Exactly solvable pieces for the SU(3) Heisenberg model on a 4/9-depleted simple cubic lattice, J = (1, 1/4, 1, 1/4)

SU(3) spins, each with three colours, sit on an infinite simple cubic lattice with 4/9 of its sites removed. Its 3D cell has five sites (A1, A2, B1, B2, C), and B1(−1,0,0) is B1 shifted by (−1,0,0) cells. Each cell's nine bonds form four symmetry classes:
class 1, J₁ = 1: A1–B1, A1–B1(−1,0,0), A2–B2, A2–B2(−1,0,0) (making chains)
class 2, J₂ = 1/4: B1–B2, B1–B2(−1,0,0) (making chains)
class 3, J₃ = 1: A1–C(0,−1,−1), A2–C (making three-site paths)
class 4, J₄ = 1/4: A1–A2(0,−1,0) (making dimers)
H = Σ J Pᵢⱼ counts each bond once, and Pᵢⱼ swaps two sites' colours. Bound the ground-state energy per site, e.

Decimal bounds are rounded outwards (lower ones down, upper ones up). Gaps and percentages come from the printed numbers.

Let pₖ be the mean of ⟨P⟩ over class k. The classes have 4/5, 2/5, 2/5 and 1/5 bonds per site, so e = (4/5)p₁ + (1/10)p₂ + (2/5)p₃ + (1/20)p₄. An operator inequality on a small piece, averaged over its symmetry copies, constrains p₁, p₂, p₃ and p₄ in any state. Minimizing e under such constraints gives a lower bound. A piece's sites are numbered as listed. The sum C of all swaps within a set equals Σ (column − row) over the boxes of its Young diagram, which has at most three rows, and subsets' diagrams combine by the Littlewood–Richardson rule. Diagrams are given by row lengths, in the order of the C terms.

Single bonds allow −1 ≤ p₁, p₂, p₃, p₄ ≤ 1, so e ≥ −27/20, with the optimum p = (−1, −1, −1, −1).

Stars.
(a) On the three-arm star {A1, B1, B1(−1,0,0), C(0,−1,−1)}, P₁₂+P₁₃+P₁₄ = C(1…4) − C(2…4) has minimum −2, at [2,1,1] [2,1] (C = −2, 0), and next −1, at [3,1] [3] (C = 2, 3). Its bonds 1–2, 1–3 (class 1) and 1–4 (class 3) give 2p₁ + p₃ ≥ −2, which the last optimum's −3 violates.
(b) On the four-arm star {B1, A1, B2, A1(1,0,0), B2(−1,0,0)}, P₁₂+P₁₃+P₁₄+P₁₅ = C(1…5) − C(2…5) has minimum −2, at [2,2,1] [2,2] (C = −2, 0) and [3,1,1] [3,1] (C = 0, 2), and next −1, at [4,1] [4] (C = 5, 6). Its bonds 1–2, 1–4 (class 1) and 1–3, 1–5 (class 2) give 2p₁ + 2p₂ ≥ −2, which the last optimum's −4 violates.
(c) The four-arm star {A1, B1, A2(0,−1,0), B1(−1,0,0), C(0,−1,−1)} has the levels of (b). Its bonds 1–2, 1–4 (class 1), 1–5 (class 3) and 1–3 (class 4) give 2p₁ + p₃ + p₄ ≥ −2, which the last optimum's −4 violates.
By p₃ ≥ −1, (a), (b) and (c), e = (1/20)p₃ + (3/10)(2p₁ + p₃) + (1/20)(2p₁ + 2p₂) + (1/20)(2p₁ + p₃ + p₄) ≥ −1/20 − 3/5 − 1/10 − 1/10 = −17/20, now at p = (−1/2, −1/2, −1, 0).

Complete multipartite pieces.
(d) On the square {A1, B2(−1,0,0), B1, B1(−1,0,0)} (opposite corners first), P₁₃+P₁₄+P₂₃+P₂₄ = C(1…4) − C(3,4) − C(1,2) has minimum −2, at [2,1,1] [2] [1,1] (C = −2, 1, −1) and [2,2] [2] [2] (C = 0, 1, 1), up to swapping like groups of sites, and next 0, for example at [2,1,1] [1,1] [1,1] (C = −2, −1, −1). Its bonds 1–3, 1–4 (class 1) and 2–3, 2–4 (class 2) give 2p₁ + 2p₂ ≥ −2, which the last optimum's −2 just meets.
They gain nothing, as p = (−1/2, −1/2, −1, 0) still satisfies the one inequality kept for these pieces.

Trial states give upper bounds.
A group of n sites, antisymmetrized in n colours, has P = −1 inside. Between groups of n and m sites with s colours in common, ⟨P⟩ = s/(nm).
Colour {A1, B1, A1(1,0,0)} with 1,2,3, {A2, C, B2(−1,0,0)} with 1,2,3, {B2, A2(1,0,0), C(1,0,0)} with 1,2,3, {A1(0,1,0), B1(0,1,0), B1(−1,1,0)} with 1,2,3 and {A2(0,1,0), C(0,1,0), B2(−1,1,0)} with 1,2,3, and repeat by (2,−1,0), (1,1,0) and (0,0,1). Then p₁ = (7 × (−1) + 5 × 1/3)/12 = −4/9, p₂ = 1/3, p₃ = (3 × (−1) + 3 × 1/3)/6 = −1/3 and p₄ = 1/3, so e ≤ −79/180 < −0.4388.
Random colours have e = 9/20, and the trial state gains 8/9 on that.

Each row keeps the pieces above it, except in the last column. Gaps run from the exact fractions above to the −79/180 of the trial state, relative to that gain.
pieces added | inequalities kept for these pieces (the strongest for each left side) | e ≥ | gap | e ≥ from these and single bonds
single bonds | 8 | −1.3500 | 103% | −1.3500
stars | 13 | −0.8500 | 46% | −0.8500
complete multipartite pieces | 1 | −0.8500 | 46% | −1.2500
The last column also rests on:
  for complete multipartite pieces, e = (7/10)p₁ + (2/5)p₃ + (1/20)p₄ + (1/20)(2p₁ + 2p₂) ≥ −7/10 − 2/5 − 1/20 − 1/10 = −5/4
Of the inequalities kept in all rows together, ten aren't printed above, as no bound in the table needs them.

So −0.8500 ≤ e ≤ −0.4388. The trial state leaves slack 2/3 in p₃ ≥ −1, 7/9 in (a), 16/9 in (b) and 10/9 in (c). Multiplied by 1/20, 3/10, 1/20 and 1/20, that is 8.1%, 56.8%, 21.6% and 13.5% of the gap of 37/90. With e ≤ −79/180, the inequalities above force p₁ ≤ 0.139.

With unweighted pieces alone, the bound depends on the number of colours as follows:
colours | inequalities that decide | e ≥
2 | 2p₃ ≥ −1 (two-arm star); 2p₁ + p₃ ≥ −1 (three-arm star); 2p₁ + 2p₂ ≥ −1 (four-arm star); 2p₁ + p₃ + p₄ ≥ −1 (four-arm star) | −17/40
3 | p₃ ≥ −1 (bond); 2p₁ + p₃ ≥ −2 (three-arm star); 2p₁ + 2p₂ ≥ −2 (four-arm star); 2p₁ + p₃ + p₄ ≥ −2 (four-arm star) | −17/20
4 | p₁ ≥ −1 (bond); p₃ ≥ −1 (bond); 2p₁ + 2p₂ ≥ −3 (four-arm star); 2p₁ + p₃ + p₄ ≥ −3 (four-arm star) | −5/4
5, 6 or 8 | p₁ ≥ −1 (bond); p₂ ≥ −1 (bond); p₃ ≥ −1 (bond); p₄ ≥ −1 (bond) | −27/20